Bose–Hubbard model on the zigzag chain at fixed chemical potential: moment bootstrap

Each site of the infinite zigzag chain (short bonds join i to i + 1, and long bonds i to i + 2) holds any number of bosons, n = b†b. A site has 2 short bonds and 2 long bonds.
H = −Σ_short (b_i†b_j + h.c.) − ½ Σ_long (b_i†b_j + h.c.) + (3/2) Σ n_i(n_i − 1) − Σ n_i.
Bound e, the lowest energy per site over all particle numbers.

Bounds and proved ranges are rounded outwards (lower ends down, upper ends up). Gaps come from the rounded bounds.

For a first lower bound, dropping (b_i − b_j)†(b_i − b_j) ≥ 0 from every bond leaves (3/2)n(n − 1) − 4n on each site. For n = 0, 1, 2, … this convex function starts 0, −4, −5, −3, 2, so e ≥ −5.

Trial states give the upper bounds −3.3717 from a mean-field product with ⟨n⟩ = 1.59 and |⟨b⟩| = 1.20; −3.4345 from a product of clusters of 4 sites; −3.4809, −3.5016, −3.5036 and −3.5041 from matrix-product states of bond dimension 2, 4, 8 and 12.

The bootstrap works with the moments of a large periodic lattice's ground state, which stays a ground state when averaged over the space group, complex conjugation and the global phase. Let 1 be a neighbour of site 0 across a short bond and 2 be a neighbour across a long bond, and average over the choices. Then
e = −⟨n⟩ + (3/2)⟨b†²b²⟩ − 2⟨b₀†b₁⟩ − ⟨b₀†b₂⟩.
Minimizing this under constraints that the ground state obeys gives a lower bound. For any operators O, the matrix ⟨O†O′⟩ is positive (positivity), and ⟨[H, O]⟩ = 0 (stationarity). As no O can lower the energy, the matrix G(O, O′) = ½⟨O†[H, O′] + O′†[H, O]⟩ is positive too (stability). For example,
G(b, b) = ⟨n⟩ − 3⟨b†²b²⟩ + 2⟨b₀†b₁⟩ + ⟨b₀†b₂⟩
G(b†, b†) = −1 + 5⟨n⟩ + 3⟨b†²b²⟩ − 2⟨b₀†b₁⟩ − ⟨b₀†b₂⟩
G(n, n) = 2⟨b₀†b₁⟩ + ⟨b₀†b₂⟩
G(b², b²) = −⟨b†²b²⟩ − 6⟨b†³b³⟩ + 4⟨b₀†²b₀b₁⟩ + 2⟨b₀†²b₀b₂⟩
G(b†b², b†b²) = −2⟨b†²b²⟩ − 8⟨b†³b³⟩ − 3⟨b†⁴b⁴⟩ + 4⟨b₀†²b₀b₁⟩ + 2⟨b₀†²b₀b₂⟩ + 2⟨b₀†³b₀²b₁⟩ + ⟨b₀†³b₀²b₂⟩
G(b†², b†²) = 2 + 40⟨n⟩ + 37⟨b†²b²⟩ + 6⟨b†³b³⟩ − 8⟨b₀†b₁⟩ − 4⟨b₀†b₂⟩ − 4⟨b₀†²b₀b₁⟩ − 2⟨b₀†²b₀b₂⟩
G(b, b†b²) = −2⟨b†²b²⟩ − 3⟨b†³b³⟩ + 2⟨b₀†²b₀b₁⟩ + ⟨b₀†²b₀b₂⟩

The first rung is positivity for the operators 1, b₀², b₀³, and b, b† and n on site 0 and its 4 neighbours. Later rungs add stationarity and stability, which grow with the moments in use, and these groups of operators with their adjoints (not counting any that the first rung has):
hops (8 operators): b_i†b_j, n_j on bonds at site 0
far (48 operators): b within seven steps
two-step (20 operators): b_i†b_k for two-step paths that contain site 0, other than the hops
cubics (42 operators): b_i, n_i b_i, n_i b_j, b_i†b_j² on the hops' bonds
pairs (17 operators): b_i², b_i b_j there
quartics (25 operators): b_i†²b_i², b_i†²b_i b_j, n_i n_j there
integers: ⟨O†(n₀ − m)(n₀ − m − 1)O′⟩ is positive, for m = 0…3 and O of degree 2 or less
Each dual certificate is checked in interval arithmetic. Its residual is controlled by a priori bounds ⟨b†ᵏbᵏ⟩ ≤ 2.4, 3.2, 4.2, 6.6, … for k = 1, 2, …, which follow from G(bᵏ, bᵏ) ≥ 0.

Each row keeps the earlier constraints. Where there was a choice, the first column shows the gap that each candidate would leave, and the best was taken. Gaps to −3.5041 are relative to the size of the best trial state's hopping energy, which is 4.45.
gap if added | added | moments | largest matrix | e ≥ | gap | seconds (other candidates excluded)
– | first rung | 11 | 6 | −5.0417 | 35% | 0.02
– | stationarity and stability | 17 | 6 | −5.0417 | 35% | 0.03
hops 5.4%, far 35%, two-step 6.1%, cubics 6.8%, pairs 35%, quartics 26%, integers 34% | hops | 84 | 14 | −3.7443 | 5.4% | 0.06
far 5.4%, two-step 3.9%, cubics 3.2%, pairs 3.8%, quartics 2.8%, integers 5.4% | quartics | 221 | 39 | −3.6284 | 2.8% | 0.1
far 2.8%, two-step 1.7%, cubics 2.5%, pairs 2.8%, integers 2.7% | two-step | 407 | 59 | −3.5788 | 1.7% | 0.4
far 1.6%, cubics 1.5%, pairs 1.6%, integers 1.7% | cubics | 589 | 59 | −3.5687 | 1.5% | 1
far 0.80%, pairs 1.4%, integers 1.4% | far | 1170 | 59 | −3.5399 | 0.80% | 6
pairs 0.80%, integers 0.80% | integers | 1191 | 59 | −3.5398 | 0.80% | 5
– | pairs | 1191 | 59 | −3.5397 | 0.80% | 5
The last rung has 175 stationarity equations. Its gap is 2.7%* without quartics, 2.4% without stability, 1.5% without cubics, 1.4% without far, 1.3% without two-step, 1.1% without hops, 0.86% without stationarity and still 0.80% without integers or without pairs. An asterisk means that the solver stalled short of the optimum, and the entry is the best that was certified with those constraints or some of them.

Some optimal moments of the first and last rungs follow. They are uncertified, and quantities at an optimum use their unrounded values. Extremizing a moment on the last rung, with the energy held below the best trial state's, proves a range for it. A dash marks a first-rung moment that isn't in e, or a range that wasn't calculated.
moment | first rung | last rung | proved range
⟨n⟩ | 1.83 | 1.62 | 1.54 to 1.70
⟨b†²b²⟩ | 1.53 | 1.69 | 1.52 to 1.89
⟨b₀†b₁⟩ | 1.83 | 1.50 | 1.42 to 1.57
⟨b₀†b₂⟩ | 1.833 | 1.463 | –
⟨n₀n₁⟩ | – | 2.450 | –
⟨b†³b³⟩ | – | 1.067 | –
At the last optimum, G(b, b†b²)² ≤ G(b, b) G(b†b², b†b²) reads 0.846² ≤ 1.00 × 2.88. The density is strictly between 1 and 2, which excludes a Mott insulator of integer filling. Maximizing e under the same constraints, with no trial state, gives e ≤ −1.3559. In all, −3.5397 ≤ e ≤ −3.5041. Fitted to the last rung's moments, the operator A ≈ b₀ + 0.4n₀b₀ − 0.62 Σ_short b_j + 0.05 Σ_long b_j + 0.026n₀ Σ_short b_j + 0.0025n₀ Σ_long b_j − 0.21 Σ_short n_j b_j + 0.035 Σ_long n_j b_j has ⟨A†A⟩ = 0.0010 before rounding, against 1.6 for its first term alone, so its square is a nearly tight constraint.

With stationarity, stability, hops, quartics and two-step added, at other chemical potentials:
coefficient of Σ n | e ≥ | trial state's e | ⟨n⟩
1/2 | −1.539 | −1.480 | 0.88 to 1.20
−1/4 | −2.459 | −2.392 | 1.14 to 1.47
−7/4 | −4.897 | −4.814 | 1.67 to 2.00
−5/2 | −6.410 | −6.319 | 1.94 to 2.26